Certified correlations of the spin-(1, ½, ½) Heisenberg AB₂ chain

Each cell n ∈ ℤ has spins aₙ, bₙ and cₙ of lengths 1, ½ and ½ (ħ = 1), and

H = Σₙ [aₙ·bₙ + aₙ·cₙ + bₙ·aₙ₊₁ + cₙ·aₙ₊₁].

Bound the mean of O = aₙ·bₙ₊₁, averaged over n, in every ground state, and then other correlations.

Bounds are rounded outwards (lower ones down, upper ones up). Widths come from the printed bounds.

The spectrum of O runs from −1 to 0.5. A matrix-product state of bond dimension χ = 48 has energy at most U = −2.8029 per cell. A ground state of H is a trial state for H + tΣₙO, so if that operator's energy is at least L(t), then t⟨O⟩ ≥ L(t) − U.

For t = 1, that operator is the sum of the translates of

K = a₂·b₂ + 0.5 a₁·c₁ + 0.5 a₂·c₂ + b₂·a₃ + 0.5 c₁·a₂ + 0.5 c₂·a₃ + a₁·b₂.

The cluster also holds b₁, which this operator leaves free but the sectors count. The lowest sectors of K begin at −2.787 for total spin 0, −3.4412 for 1 and −3.4412 for 2. So ⟨O⟩ ≥ (−3.442 + 2.8029)/1 ≥ −0.640.

For t = −0.5, take

K = 0.35 a₁·b₁ + 0.65 a₂·b₂ + 0.5 a₁·c₁ + 0.5 a₂·c₂ + 0.8 b₁·a₂ + 0.2 b₂·a₃ + 0.85 c₁·a₂ + 0.15 c₂·a₃ − 0.5 a₁·b₂.

The lowest sectors of K begin at −2.746 for total spin 0, −2.7542 for 1 and −2.475 for 2. So ⟨O⟩ ≤ (−2.755 + 2.8029)/(−0.5) ≤ −0.095.

Averaged over translations, any state's density matrix on the consecutive sites a₁, b₁, c₁, a₂, b₂, c₂, a₃, b₃, c₃ (written a₁…c₃) has equal marginals on its first and last six spins. Minimizing the energy over all such matrices, at round values of t picked with hindsight from the optimization below, gives:

t | L(t) | ⟨O⟩
−1 | −2.726 | ≤ −0.076
−0.5 | −2.713 | ≤ −0.179
−0.2 | −2.7925 | ≤ −0.052
0.5 | −3.120 | ≥ −0.635
1 | −3.425 | ≥ −0.623
2 | −4.157 | ≥ −0.678

With t optimized for each side, and shown rounded, the interval closes as follows. Each row rests on separate certificates, which are not printed. Widths are fractions of the operator's spectral range.

best cluster tried of each length, by L(0) | L(0) | best t (lower, upper) | ⟨O⟩ | width | time
a₁…c₂ | −3.00001 | 3.2, −0.34 | −0.958 to −0.124 | 56% | 0.2 s
a₁…a₃ | −2.873 | 0.758, −0.401 | −0.627 to −0.181 | 30% | 0.2 s
a₁…b₃ | −2.873 | 0.78, −0.415 | −0.618 to −0.187 | 29% | 0.4 s
a₁…c₃ | −2.873 | 0.78, −0.4059 | −0.618 to −0.197 | 28% | 1 s

Without any U, a₁…c₃ allows −1 to 0.5; with U = −1.99999 (χ = 1), −0.959 to 0.473; with U = −2.493 (χ = 2), −0.829 to 0.223; with U = −2.746 (χ = 4), −0.678 to −0.068.

The same method bounds other means. The last two columns, from the density matrix that gives L(0) and from the trial state, are uncertified.

operator | spectral range | proved on a₁…c₃ | width | at L(0) | trial state
aₙ·bₙ | 1.5 | −0.879 to −0.508 | 25% | −0.718 | −0.701
bₙ·cₙ | 1 | 0.224 to 0.25 | 2.6% | 0.250 | 0.250
cₙ·bₙ₊₁ | 1 | 0.138 to 0.247 | 11% | 0.216 | 0.188
aₙ·aₙ₊₁ | 3 | 0.658 to 0.977 | 11% | 0.865 | 0.751
aₙ·bₙ₊₁ | 1.5 | −0.618 to −0.197 | 28% | −0.429 | −0.288
cₙ·bₙ₊₂ | 1 | 0.052 to 0.247 | 20% | 0.216 | 0.104
aₙ·aₙ₊₂ | 3 | 0.307 to 0.977 | 22% | 0.865 | 0.416
aₙ·bₙ₊₂ | 1.5 | −0.879 to −0.057 | 55% | −0.718 | −0.164

These averages over n have consequences. The spins aₙ and bₙ are entangled for at least some n, as −0.508 < −0.5, the limit for separable states.